Ground-state positivity for a cluster–Ising model on a graph of five sites and five bonds

Each site has a spin ½ with Pauli matrices X, Y, Z, and a string is a product of these. Without a trial state, bound ⟨O⟩ from below in every ground state, for
  H = −2X₁Z₂Z₃ − 2Z₁X₂Z₄ − 2Z₁X₃Z₄ − 2Z₂Z₃X₄Z₅ − 3Z₄X₅ − 3Z₁Z₂ − 3Z₁Z₃ − 2Z₂Z₄ − 2Z₃Z₄ − 3Z₄Z₅
    O = Z₁X₂Z₄

Lower bounds are rounded down. Percentages come from the rounded numbers as printed.

No operator A can lower a ground state's energy E₀, so ⟨A†[H, A]⟩ = ⟨A†(H − E₀)A⟩ ≥ 0. Write Re for the Hermitian part. Squares have nonnegative means in any state. Take
  A₁ = 3Z₂ − iZ₁Y₂Z₄
    [H, A₁] = 12iZ₁Y₂Z₄ − 4Z₂ + 6X₂Z₄ + 4Z₁X₂
    Re(A₁†[H, A₁]) = −24 + 40Z₁X₂Z₄ + 6Z₁Z₂ + 4Z₂Z₄
  A₂ = 5 − 2Z₁X₂Z₄ − 3Z₁Z₂ − 2Z₂Z₄
    A₂² = 42 − 20Z₁X₂Z₄ − 30Z₁Z₂ − 20Z₂Z₄ + 12Z₁Z₄
Let W = 5Re(A₁†[H, A₁]) + A₂², and compare it with O term by term:
operator | coefficient in W | in 180·O
Z₁X₂Z₄ | 5·40 − 20 = 180 | 180
Z₁Z₂ | 5·6 − 30 = 0 | 0
Z₂Z₄ | 5·4 − 20 = 0 | 0
Z₁Z₄ | 12 | 0
1 | 5·(−24) + 42 = −78 | 0
So 180·O = W + 78 − 12Z₁Z₄. As ⟨W⟩ ≥ 0 and no string's mean exceeds 1 in size, ⟨O⟩ ≥ (78 − 12)/180 = 11/30 ≥ 0.3666.

Numerically (uncertified) the mean is 0.490, of which the bound proves 75%.